Two-dimensional H₂⁺ at a bond length of 1 in a trap: a lower bound from the local energy, built term by term

An electron moves in the xz plane around two fixed nuclei on the z axis: A, of charge 1, at z = −0.5, and B, of charge 1, at z = 0.5. Its distances are a from A, b from B and r from the origin. A harmonic trap of frequency 3 is centred on the origin. E is the ground-state energy. In atomic units, without the constant Coulomb energy between A and B,
  H = −∇²/2 + V, with V = −1/a − 1/b + 9r²/2.
A large variational calculation gives E ≈ −2.05276 (computed). The task is to prove a lower bound without a basis set.

Use the elliptic coordinates λ = a + b and μ = a − b, and let p = λ² − μ², so that λ ≥ 1, −1 ≤ μ ≤ 1 and V = 9(−1 + λ² + μ²)/8 − 4λ/p. The lowest state is unique and has no nodes, so it is a function of λ and μ that is even in μ. With Δ = ∇²,
  |∇λ|² = 4(λ² − 1)/p, |∇μ|² = 4(1 − μ²)/p, ∇λ·∇μ = 0, Δλ = 4λ/p, Δμ = −4μ/p.

The local energy of φ = exp(−S) is
  W = Hφ/φ = V + ΔS/2 − |∇S|²/2.
For any state ψ of this form, integration by parts gives ⟨ψ|H − W|ψ⟩ = ∫|∇ψ − ψ∇φ/φ|²/2 ≥ 0, so E ≥ inf W (Barta's inequality). Here S must be finite inside the region. It may have cusps, but no kink across a line, which would add a delta function to W. W is concave in the coefficients of S, so optimizing them is a convex problem with one constraint for each configuration, and only a few constraints are active. Adding a multiple of f to S changes W at the rate Δf/2 − ∇S·∇f. It can raise the best bound by at most its coefficient times the sum of these rates, weighted by the active constraints' Lagrange multipliers. Limits are for ε → 0⁺. Where W diverges, the constraint is that its leading coefficient is not negative, and the rates are those of that coefficient. The rates use the printed coefficients. Multipliers and optimized values are only computed. The multipliers add up to 1, apart from those where W diverges, and negligible ones are left out. “Proved” means that W ≥ the bound, with its denominators cleared, was verified rigorously for all configurations by Bernstein subdivision. Proved bounds are rounded down, and the gaps and their percentages come from the bounds and E as printed.

Start with S = αλ, for which
  W = −2α²(λ² − 1)/p + 9(−1 + λ² + μ²)/8 + 2(α − 2)λ/p.
With α = 2.1, E ≥ −6.7 is proved, which leaves a gap of 4.6 to the computed E.
At the optimum, the active constraint is:
  (1) λ = 1.13, μ = 1 (on the axis, 0.065 from B): multiplier 1
Constraint (1) lies on μ = 1, where
  W = −2α² + 9λ²/8 + 2(α − 2)λ/(λ² − 1).

Each new term comes from a scan of simple ones, with constants sized from the variational wave function. Every candidate in turn is added, with all the coefficients roughly optimized, and one is picked by how much of the gap it closes, with a penalty for a long Δf. The other candidates shown are sampled afterwards, favouring those that gain, but leaving out any that beat it or nearly tie. Pairs of the candidates shown are tried too, though some may be skipped. A pair is kept only if it looks clearly better than those tried that include the term picked and have no tiny coefficient. The search also tries dropping a term that it added earlier, or changing any constant in it. These tries are reported only when they are adopted.

Round 1. About 25 candidates are tried for a term βf, including these:
  f = ln(λ² + μ²), Δf = 16/(λ² + μ²)².
  f = ln(4 + μ) + ln(4 − μ), Δf = 8(31μ² − 16)/((λ² − μ²)(μ² − 16)²).
  f = μ⁴, Δf = 16(3μ² − 4μ⁴)/p.
  f = 1/λ², Δf = 8(2/λ² − 3/λ⁴)/p.
With all the coefficients optimized again:
  f | rate at (1) | best β | bound
  ln(λ² + μ²) | −6.8 | −0.50 | −3.7
  ln(4 + μ) + ln(4 − μ) | 0.96 | 5.0 | −2.6
  μ⁴ | −29 | −0.15 | −3.4
  1/λ² | 7.7 | 0.077 | −6.1
Keep ln(4 + μ) + ln(4 − μ), so that S = αλ + β(ln(4 + μ) + ln(4 − μ)).
With β = 5 and α = 1.4, E ≥ −2.61 is proved, which leaves a gap of 0.56.
At the optimum, the active constraints are:
  (1) λ = 1.188, μ = 0.82 (0.18 from B): multiplier 0.82
  (2) λ = 1.187, μ = 0.79 (0.20 from B): multiplier 0.18

Round 2. About 25 candidates are tried for a term γf, including these:
  f = λ², Δf = 8(2λ² − 1)/p.
  f = μ⁴.
  f = ln(1 + λ²μ²), Δf = −8(λ²μ² − 1)/(1 + λ²μ²)².
  f = μ⁶, Δf = 24(5μ⁴ − 6μ⁶)/p.
  f = μ²/(1 + μ²), Δf = (8(1 − 2μ²)/(1 + μ²) + 8(6μ⁴ − 5μ²)/(1 + μ²)² + 32(μ⁴ − μ⁶)/(1 + μ²)³)/p.
  f = 1/λ².
With all the coefficients optimized again:
  f | rates at (1), (2) | weighted sum | best γ | bound
  λ² | 2.5, 2.3 | 2.5 | 0.27 | −2.12
  μ⁴ | 4.4, 5.1 | 4.5 | 0.0017 | −2.58
  ln(1 + λ²μ²) | −1.4, −1.0 | −1.3 | no gain (meaning under about 1% of what is left to gain)
  μ⁶ | 9.2, 9.3 | 9.2 | 0.0010 | −2.58
  μ²/(1 + μ²) | −1.1, −1.0 | −1.1 | no gain
  1/λ² | 3.2, 3.0 | 3.2 | 0.13 | −2.32
Keep λ², so that S = αλ + β(ln(4 + μ) + ln(4 − μ)) + γλ².
With γ = 0.27, β = 4.1 and α = 0.914, E ≥ −2.121 is proved, which leaves a gap of 0.068.
At the optimum, the active constraints are:
  (1) λ = 1.47, μ = 0 (in the midplane): multiplier 0.73
  (2) λ = 1, μ = 0 (between A and B, in the midplane): W = 2α − β/4 + 4γ − 4, multiplier 0.27
  (3) λ = 1 + ε, μ = 1 (at B): εW → α + 2β/15 + 2γ − 2, multiplier 1.1
Constraint (1) lies on μ = 0, where
  W = 4γ(λ² − 1)/λ² − β/(4λ²) + 2(α − 2)/λ + 9(λ² − 1)/8 + 4γ − 2(α + 2γλ)²(λ² − 1)/λ².

Round 3. About 20 candidates are tried for a term δf, including these:
  f = μ²/(1 + μ²).
  f = ln(1 + μ²), Δf = (8(1 − 2μ²)/(1 + μ²) + 16(μ⁴ − μ²)/(1 + μ²)²)/p.
  f = ln(2 + μ) + ln(2 − μ), Δf = 8(7μ² − 4)/((λ² − μ²)(μ² − 4)²).
  f = μ⁶.
With all the coefficients optimized again:
  f | rates at (1), (2), (3) | weighted sum | best δ | bound
  μ²/(1 + μ²) | 1.9, 4, −0.5 | 1.9 | 0.027 | −2.083
  ln(1 + μ²) | 1.9, 4, −1 | 1.4 | 0.039 | −2.076
  ln(2 + μ) + ln(2 − μ) | −0.46, −1, 0.67 | 0.13 | 0.27 | −2.085
  μ⁶ | 0, 0, −6 | −6.6 | −0.0045 | −2.093
Keep ln(1 + μ²), so that S = αλ + β(ln(4 + μ) + ln(4 − μ)) + γλ² + δ ln(1 + μ²).
With δ = 0.04, γ = 0.27, β = 4.452 and α = 0.9065, E ≥ −2.077 is proved, which leaves a gap of 0.024.
At the optimum, the active constraints are:
  (1) λ = 1, μ = 0.48 (between A and B, 0.26 from B): multiplier 0.54
  (2) λ = 1.47, μ = 1 (on the axis, 0.24 from B): multiplier 0.37
  (3) λ = 1.467, μ = 0.47 (0.50 from B): multiplier 0.09
  (4) λ = 1 + ε, μ = 1 (at B): εW → α + 2β/15 + 2γ − δ − 2, multiplier 0.41
Constraint (1) lies on λ = 1, where
  W = 9μ²/8 + 4δ/(1 + μ²) − 4δμ²/((1 + μ²)(1 − μ²)) − 8δμ²/(1 + μ²)² + 2(α + 2γ − 2)/(1 − μ²) − 2βμ/((1 − μ²)(4 + μ)) + 2βμ/((1 − μ²)(4 − μ)) − 2β/(4 + μ)² − 2β/(4 − μ)² − 2(2δμ/(1 + μ²) + β/(4 + μ) − β/(4 − μ))².

Round 4. About 17 candidates are tried for a term ηf, including these:
  f = μ⁴.
  f = 1/λ².
  f = μ⁶.
  f = ln(3 + λ² − μ²), Δf = (16(λ² − μ² − λ⁴ + μ⁴)/(3 + λ² − μ²)² − 16(1 − λ² − μ²)/(3 + λ² − μ²))/p.
With all the coefficients optimized again:
  f | rates at (1), (2), (3), (4) | weighted sum | best η | bound
  μ⁴ | 5.4, −6.9, 2.1, −4 | −1.1 | −0.0040 | −2.0730
  1/λ² | −5.2, 5.3, 3.2, −2 | −1.4 | −0.011 | −2.0643
  μ⁶ | 3.1, −10, 1.2, −6 | −4.4 | −0.00086 | −2.0736
  ln(3 + λ² − μ²) | 0.26, −2.2, −1.8, 1.3 | −0.30 | no gain
Keep 1/λ², so that S = αλ + β(ln(4 + μ) + ln(4 − μ)) + γλ² + δ ln(1 + μ²) + η/λ².
With η = −0.011, δ = 0.04, γ = 0.287, β = 4.432 and α = 0.8543, E ≥ −2.0645 is proved, which leaves a gap of 0.012.
At the optimum, the active constraints are:
  (1) λ = 1.062, μ = 0.48 (0.29 from B): multiplier 0.61
  (2) λ = 1.63, μ = 1 (on the axis, 0.32 from B): multiplier 0.17
  (3) λ = 1.63, μ = 0.5 (0.57 from B): multiplier 0.17
  (4) λ = 1.062, μ = 1 (on the axis, 0.031 from B): multiplier 0.05

Round 5. Try other constants in the term ln(1 + μ²), written as ln(k + μ²):
  k = 0.2: −2.0839
  k = 0.5: −2.0720
  k = 3: −2.0624
  k = 5: −2.0644
Keep k = 3, so that S = αλ + β(ln(4 + μ) + ln(4 − μ)) + γλ² + δ ln(3 + μ²) + η/λ².
With η = −0.011, δ = 0.2, γ = 0.287, β = 4.907 and α = 0.854, E ≥ −2.0629 is proved, which leaves a gap of 0.010.
At the optimum, the active constraints are:
  (1) λ = 1.064, μ = 0 (in the midplane): multiplier 0.39
  (2) λ = 1.633, μ = 0.88 (0.38 from B): multiplier 0.33
  (3) λ = 1.062, μ = 0.88 (0.091 from B): multiplier 0.28

Round 6. About 17 candidates are tried for a term ζf, including these:
  f = μ²/λ², Δf = 8(1/λ² − 3μ²/λ⁴)/p.
  f = μ⁶.
  f = ln(0.5 + λ + μ) + ln(0.5 + λ − μ), Δf = (4(λ − μ)/(0.5 + λ + μ) + 4(μ² − λ²)/(0.5 + λ + μ)² + 4(λ + μ)/(0.5 + λ − μ) + 4(μ² − λ²)/(0.5 + λ − μ)²)/p.
  f = μ²/(1 + μ²).
  f = ln(0.3 + λ²μ²), Δf = −80(10λ²μ² − 3)/(3 + 10λ²μ²)².
With all the coefficients optimized again:
  f | rates at (1), (2), (3) | weighted sum | best ζ | bound
  μ²/λ² | 3.1, 2.5, −6.0 | 0.35 | no gain
  μ⁶ | 0, 2.1, 11 | 3.8 | 0.00085 | −2.0598
  ln(0.5 + λ + μ) + ln(0.5 + λ − μ) | −0.12, −6.4, 6.6 | −0.31 | no gain
  μ²/(1 + μ²) | 3.5, −0.51, −2.7 | 0.44 | 0.0050 | −2.0608
  ln(0.3 + λ²μ²) | 13, −7.6, −2.6 | 1.8 | 0.00056 | −2.0617
Keep μ⁶, so that S = αλ + β(ln(4 + μ) + ln(4 − μ)) + γλ² + δ ln(3 + μ²) + η/λ² + ζμ⁶.
With ζ = 0.0008, η = −0.011, δ = 0.22, γ = 0.288, β = 4.999 and α = 0.8512, E ≥ −2.0601 is proved, which leaves a gap of 0.0073.
The search went further, but those steps are left out, as each gained little or was not proved.

In all, S = 0.8512λ + 4.999(ln(4 + μ) + ln(4 − μ)) + 0.288λ² + 0.22 ln(3 + μ²) − 0.011/λ² + 0.0008μ⁶
gives E ≥ −2.0601. The gap is 0.16% of the first one. Optimized, all the terms give −2.0598, and leaving out one that was added earlier would give:
  without ln(4 + μ) + ln(4 − μ): −2.162
  without λ²: −2.30
  without ln(3 + μ²): −2.081
  without 1/λ²: −2.0719